24 + 5 unequal charges on the sphere S² with the long-range repulsion −r

29 classical particles lie on the unit sphere in ℝ³: 24 of kind A with charge q = 1 and 5 of kind B with charge q = 6. A pair at chord distance r has the energy qq′ times −r. Enclose the lowest total energy E₀.

Bounds are rounded outwards (lower ones down, upper ones up). Unless stated otherwise, gaps come from the printed bounds.

With t = x·y = 1 − r²/2, two unit charges have f(t) = −(2 − 2t)^(1/2). The zonal polynomials of S² are P₁ = t, P₂ = (3t² − 1)/2, P₃ = (5t³ − 3t)/2, P₄ = (35t⁴ − 30t² + 3)/8, … By the addition theorem, Σ_ij z_i z_j P_k(t_ij) ≥ 0 for any weights z.

First take z = q. Then any h = Σ c_k P_k ≤ f with c₁, c₂, … ≥ 0 gives E₀ ≥ [2916c₀ − 204h(1)]/2, as Σq = 54 and Σq² = 204. That is the Delsarte–Yudin problem for M = 243/17 ≈ 14.294 equal particles. If their low multipoles vanished, a particle's partners would have Σ t^j = M⟨t^j⟩ − 1, with the uniform average ⟨t^j⟩, that is −1, 3.7647, −1, 1.8588, −1, 1.042, … The best h of degree m touches f at the nodes t of their Gauss or Radau rule, with weights w, and proves 102 Σ w f. The table uses the unrounded t and w.
m | t (w) | f(t) | lower bound
1 | −0.075 (13.29) | −1.466 | −1988.5
2 | −1 (3.26), 0.225 (10.04) | −2.000, −1.245 | −1939.2
3 | −0.624 (6.37), 0.430 (6.92) | −1.802, −1.068 | −1925.18
4 | −1 (1.34), −0.395 (6.34), 0.506 (5.62) | −2.000, −1.671, −0.9940 | −1922.49
5 | −0.849 (2.75), −0.250 (5.47), 0.533 (5.07) | −1.923, −1.581, −0.9665 | −1921.96

A single h touches f at the same t for all pairs, whatever their charges. Instead give pairs of the kinds a and b their own h_ab = c_ab + Σ G_k[a, b] P_k ≤ f. If the matrices G_k are positive semidefinite, each multipole term T_k = ½ Σ_ij q_i q_j G_k[a_i, a_j] P_k(t_ij) is nonnegative, and E is a constant plus Σ_pairs qq′(f − h_ab) + Σ T_k. A certificate of degree 4, checked in interval arithmetic, is
h_AA = −1.34221 + 0.7869 P₁ + 0.1699 P₂ + 0.067 P₃ + 0.0262 P₄
h_AB = −1.34473 + 0.7701 P₁ + 0.1487 P₂ + 0.0436 P₃ + 0.0097 P₄
h_BB = −1.35113 + 0.7537 P₁ + 0.1302 P₂ + 0.0292 P₃ + 0.0036 P₄
The G_k pass an exact positivity test, with determinants 3.3×10⁻⁵, 9.3×10⁻⁶, 5.5×10⁻⁵, 2.3×10⁻⁷. The constant is qq′c_ab for each pair, less ½q² Σ_k G_k[a, a] for each particle:
E₀ ≥ 276 × (−1.34221) + 720 × (−1.34473) + 360 × (−1.35113) − 12 × 1.05 − 90 × 0.9167 = −1920.16536.

Semidefinite programs give the best certificates. The middle columns are the dual optimum's nearest shell with at least 0.05 partners, as t (partners), and are uncertified.
degree | A around A | A around B | B around B | lower bound | seconds
1 | 0.038 (23) | −0.066 (24) | −0.181 (4) | −1987.3 | 0.07
2 | 0.382 (18.73) | 0.231 (16.9) | 0.06 (3.35) | −1937.7 | 0.1
4 | 0.73 (10.66) | 0.459 (9.45) | 0.23 (2.63) | −1920.07 | 0.2
6 | 0.817 (7.63) | 0.51 (7.07) | 0.235 (2.9) | −1918.334 | 0.3
9 | 0.873 (5.21) | 0.53 (4.4) | 0.274 (3.16) | −1917.711 | 0.5
15 | 0.88 (4.71) | 0.542 (3.93) | 0.278 (3.16) | −1917.663 | 0.8
24 | 0.881 (4.61) | 0.545 (3.97) | 0.276 (3.16) | −1917.661 | 1.4

The best of 800 numerical descents (point group C1) has its nearest pairs in these ranges (up to four in a row).
pairs | t (partners) | energy of all such pairs
A around A | 0.93 to −1 (23) | −315.365
A around B | 0.62 to 0.48 (4.4), 0.33 to 0.13 (3.6), 0.01 to −0.03 (0.8), −0.13 to −1 (15.2) | −1100.242
B around B | 0.28 to 0.24 (2.8), −0.39 (0.4), −0.78 to −0.79 (0.8) | −501.936
So −1917.661 ≤ E₀ ≤ −1917.543. Relative to the correlation energy (the 109.5 saved over random positions), the gap is 4.0% with a single h of degree 5, and with matrices 64% at degree 1, 18% at 2, 2.3% at 4, 0.72% at 6, 0.15% at 9, 0.11% at 15 and 0.11% at 24.

From unrounded values, the last gap comes from f − h on AA pairs (22%), T₃ (18%), f − h on AB pairs (12%), f − h on BB pairs (12%) and other terms, each no larger (36% in all). In the degree-24 certificate, the top eigenvectors of G₁, G₂, …, times the charges, weight a B 5.84, 5.04, 3.56, 1.7, −0.03, −1.15 times as much as an A, against the charge ratio 6.